An infinite flat honeycomb sheet of BeTe, with a cell of 7.4 bohr and model ions

The sheet has two axes of 7.4 bohr at 120°, and each cell holds Be at (1/3, 2/3, 0) and Te at (2/3, 1/3, 0), given as two fractions of those axes and a height z in bohr. The atoms are clamped model ions, with Z = 2, r_c = 1 for Be, and Z = 6, r_c = 1 for Te. They repel as point charges, and attract an electron by −Z[erf(2r/r_c + 2) + erf(2r/r_c − 2)]/2r. Electrons, N = 8 per cell, move in all of three-dimensional space with kinetic energy p²/2 and repulsion 1/r (atomic units). Bound the ground-state energy per cell, e, in the limit of large periodic supercells.

Bounds are rounded outwards (lower ones down, upper ones up). Gaps and percentages come from the printed numbers.

From below. Replace the repulsion by erf(r/s)/r with s = 1.7, which is smaller and has a positive Fourier transform. Its energy then lies above its tangent at any reference charge (Onsager). Neutralize each ion by Gaussian clouds ∝ exp(−r²/w²), with the charges Be 1.1 (w = 2.3) + 0.9 (w = 2.4); Te 6 (w = 1.9). The electrons become independent, and a cloud of charge q adds q erf(r/√(w² + s²))/r to its ion's potential, which makes it short-ranged:

r | 0.5 | 1 | 2 | 3 | 5
Be | 0.46 | −0.25 | −0.33 | −0.095 | −0.0059
Te | 1.7 | −0.47 | −0.79 | −0.19 | −0.0067

The constants per cell are −N/(s√π) = −2.655 for the electrons' self-energy, −6.993 for the clouds', and 0.709 from the leftover repulsions Σqq′ erfc(d/√(w² + w′² + s²))/d between sites at distance d. They come from these pairs, at unrounded d:

pair | d | number per cell | energy
Be–Te | 4.272 | 3 | 0.684
Be–Be | 7.400 | 3 | 0.008
Te–Te | 7.400 | 3 | 0.015
Be–Te | 8.545 | 3 | 0.002
others | – | – | 3×10⁻⁵

Neumann walls can only lower the levels, so cut space at a centred slab of thickness 12. Outside it the potential exceeds −0.0021, so nothing there lies below the Fermi level, −0.135. Each screened ion's potential is negative from the walls on, so adding its mirror images lowers the potential inside and makes it periodic. Those bands are certified with 1111 cosine and plane waves, where a Schur complement for the others costs 0.0034, and on 100 k-points, where concavity in k costs 0.013. With both allowances they sum to at least −2.282, and the occupied ones, with all but the farthest waves' part of that complement, are:

band | parity | near k = 0 | sampled range | electrons | energy
1 | even in z | −0.541 | −0.541 to −0.495 | 2 | −1.024
2 | even in z | −0.155 | −0.311 to −0.155 | 2 | −0.541
3 | even in z | −0.155 | −0.244 to −0.155 | 2 | −0.395
4 | odd in z | −0.185 | −0.185 to −0.135 | 2 | −0.307
The energies total −2.267. Concavity, the farthest waves and rounding take off another 0.015.

From above. Take Bloch orbitals that vanish on the walls (1026 waves, periodic parts frozen around each of 36 k-points). Confining the electric field to the slab can only raise its energy (Thomson), which bounds the electrostatics by an Ewald sum over mirror images, whose cores only repel. The freezing damps exchange at separation r by no more than a factor 1 − (r/21)², and what lies beyond is negative and dropped.

trial state | kinetic | ions and Hartree ≤ | exchange ≤ | e ≤ | time
unpolarized | 3.104 | −10.162 | −2.140 | −9.19 | 12 s

The lower bound depends on the clouds as follows, each with its own s. The sums list the three constants in the order above, and gaps are relative to the trial state's exchange energy.

clouds | s | constants + bands | e ≥ | gap to −9.19, over 2.140 | time
points (w = 0) | 2.5 | −1.805 − 9.027 + 0.132 − 1.756 | −12.46 | 153% | 3 s
Be 2 (w = 2.4); Te 6 (w = 1.9) | 1.7 | −2.655 − 6.982 + 0.738 − 2.322 | −11.23 | 95% | 3 s
Be 1.1 (w = 2.3) + 0.9 (w = 2.4); Te 6 (w = 1.9) | 1.7 | −2.655 − 6.993 + 0.709 − 2.282 | −11.23 | 95% | 2 s

At fixed clouds, s trades two losses, measured here in the best trial state: the dropped repulsion erfc(r/s)/r, mirror images included, and the energy of the density's fluctuations about its mean.

s | dropped repulsion | fluctuations | constants + bands | e ≥
0.77 | 0.181 | 3.88 | −5.862 − 7.929 + 0.448 − 0.466 | −13.81
1.2 | 0.444 | 1.95 | −3.761 − 7.542 + 0.541 − 0.960 | −11.73
1.7 | 0.890 | 1.06 | −2.655 − 6.993 + 0.709 − 2.282 | −11.23
2.1 | 1.34 | 0.704 | −2.149 − 6.531 + 0.894 − 3.606 | −11.40
2.5 | 1.86 | 0.496 | −1.805 − 6.077 + 1.129 − 5.057 | −11.81

The walls can also be moved in. The spreads are the electrons' uncertified rms z.

slab | potential outside ≥ | e ≥ (Neumann) | spread | e ≤ (Dirichlet) | spread
7 | −0.15 | −11.39 | 1.47 | −8.97 | 1.27
10 | −0.013 | −11.24 | 1.46 | −9.18 | 1.43
12 | −0.0021 | −11.23 | 1.44 | −9.19 | 1.47

So −11.23 ≤ e ≤ −9.19, a gap of 0.255 per electron. Per cell it is 95% of the trial exchange energy and 22% of the upper bound's size. Narrowing the slab to 7 costs 0.16 below and 0.22 above. At s = 1.7 the two losses make up 43.6% and 52.0% of the gap, and the band sum's allowances 0.8%, which leaves 3.6% for the rest.